A four-state model of the C1–C7 π bond order in p-xylylene, bounded by hand

p-Xylylene, C₈H₈, is the planar ring C(CH₂)–CH–CH–C(CH₂)–CH–CH, numbered 1 to 6 in that order, with C7 on C1 and C8 on C4. The ring atoms lie on a circle in the yz plane, with z pointing from its centre to C1 and numbers increasing from +z towards +y, and outside bonds are radial (120° angles within substituents). Its bonds, and their symmetric copies, are C1–C2 = 1.46, C2–C3 = 1.36, C1–C7 = 1.36 and C–H = 1.09 Å. Take the Coulomb Hamiltonian Ĥ of 8 π electrons (48 more are frozen) in 8 orbitals: π₁² π₂² π₃² π₄² of Hartree–Fock (RHF) in cc-pVDZ, and the 4 virtual π combinations closest to the STO-3G space. A is the C1–C7 π bond order, ½(u†v + v†u) summed over spin, for their atomic p_x orbitals u and v, averaged over its D₂h images. Atomic orbitals are the valence STO-3G functions, projected on the active orbitals and Löwdin-orthogonalized.

Keep only the RHF determinant Φ and the normalized parts π₄² → π₅² of ĤΦ, π₄ → π₇ of AΦ and π₃² → π₆² of ĤΦ. In that order, rounding defines a finite model. With rows separated by semicolons, the energy above Φ's, in 0.01 Eh, is
H = [0, 7, 0, 8; 7, 46, −9, 0; 0, −9, 43, 0; 8, 0, 0, 77],
and A = 0.8885 + 0.01B, with
B = [0, 0, 12, 0; 0, −51, 0, 0; 12, 0, −35, 0; 0, 0, 0, 0].
Enclose ⟨B⟩ in the lowest eigenvector ψ of H, whose eigenvalue is E₀. Bounds are rounded outwards.

The bounds on s² and 2sΔ, and the second proof's energy U, are rounded up before they are used. Widths and the percentage come from the printed numbers.

Without its first row and column, H has Gershgorin discs that start at 46 − 9 = 37, 43 − 9 = 34 and 77. By interlacing, its second eigenvalue is at least β = 34. The discs of B give −51 ≤ B ≤ 12. A trial vector with mean energy U and variance σ² is within an angle of ψ whose sine s obeys s² ≤ σ²/(σ² + (β − U)²). If B has mean b and variance Δ² in it, splitting ψ along and across it gives b − 2sΔ − s²(b + 51) ≤ ⟨B⟩ ≤ b + 2sΔ + s²(12 − b).

Φ itself has U = b = 0, σ² = 7² + 8² = 113 and Δ² = 12² = 144. So s² ≤ 113/(113 + 34²) ≈ 0.0891, 2sΔ ≤ 7.17, and ⟨B⟩ lies in [−12, 9].

First-order perturbation theory gives (1, −7/46, 0/43, −8/77), and 20 times that rounds to v = (20, −3, 0, −2). Then v·v = 413, Hv = (−37, 2, 27, 6) and Bv = (0, 153, 240, 0), so U = −758/413 ≈ −1.83535, σ² = 2138/413 − U² ≈ 1.8082, b = −459/413 ≈ −1.111 and Δ² = 81009/413 − b² ≈ 194.9. So s² ≤ 1.8082/(1.8082 + 35.835²) ≈ 0.00141, 2sΔ ≤ 1.05, and ⟨B⟩ lies in [−2.3, 0.0].

Correcting each entry but the first by its residual over H_ii − U gives (20, −3 + 3.5/47.8, −27/44.8, −2 − 2.3/78.8), and 5 times that rounds to v = (100, −15, −3, −10). Then v·v = 10334, Hv = (−185, 37, 6, 30) and Bv = (−36, 765, 1305, 0), so U = −19373/10334 ≈ −1.8746855, σ² = 36530/10334 − U² ≈ 0.020487, b = −18990/10334 ≈ −1.838 and Δ² = 2289546/10334 − b² ≈ 218.2. So s² ≤ 0.020487/(0.020487 + 35.875²) ≈ 1.60×10⁻⁵, 2sΔ ≤ 0.119, and ⟨B⟩ lies in [−1.96, −1.71].

A second proof needs no gap. If H + λB − L is positive, its mean in ψ gives λ⟨B⟩ ≥ L − E₀ ≥ L − U, with U = −1.87468 from the last v. Each L is just under the lowest eigenvalue of H + λB, found numerically, at the best of 12 round λ of each sign. For λ = 0.01 and L = −1.89437 that matrix is [1.89437, 7, 0.12, 8; 7, 47.38437, −9, 0; 0.12, −9, 44.54437, 0; 8, 0, 0, 78.89437]. Eliminating from the last row up, exactly but shown rounded, leaves [1.083159, 7, 0.12; 7, 47.38437, −9; 0.12, −9, 44.54437], then [1.082835, 7.024245; 7.024245, 45.565958], and finally 1.082835 − 7.024245²/45.565958 ≈ 9×10⁻⁶. All pivots are positive, so ⟨B⟩ ≥ (−1.89437 + 1.87468)/0.01 = −1.969.

For λ = −0.01 and L = −1.85682 that matrix is [1.85682, 7, −0.12, 8; 7, 48.36682, −9, 0; −0.12, −9, 45.20682, 0; 8, 0, 0, 78.85682]. Eliminating from the last row up, exactly but shown rounded, leaves [1.045222, 7, −0.12; 7, 48.36682, −9; −0.12, −9, 45.20682], then [1.044904, 6.97611; 6.97611, 46.575055], and finally 1.044904 − 6.97611²/46.575055 ≈ 8×10⁻⁶. All pivots are positive, so ⟨B⟩ ≤ (−1.85682 + 1.87468)/(−0.01) = −1.786.

The second proof's interval is 1.4 times narrower than the first proof's best. Together they put ⟨B⟩ in [−1.96, −1.786], and this model's ⟨A⟩ in [0.8689, 0.87064]. Diagonalization (uncertified) gives E₀ = −1.87501, a second eigenvalue of 35.9 against β = 34, and ⟨B⟩ = −1.877, of whose size the width is 9.3%. With all ¹Ag states of these orbitals, ⟨A⟩ would be 0.823; the bounds cover neither the truncation nor the rounding.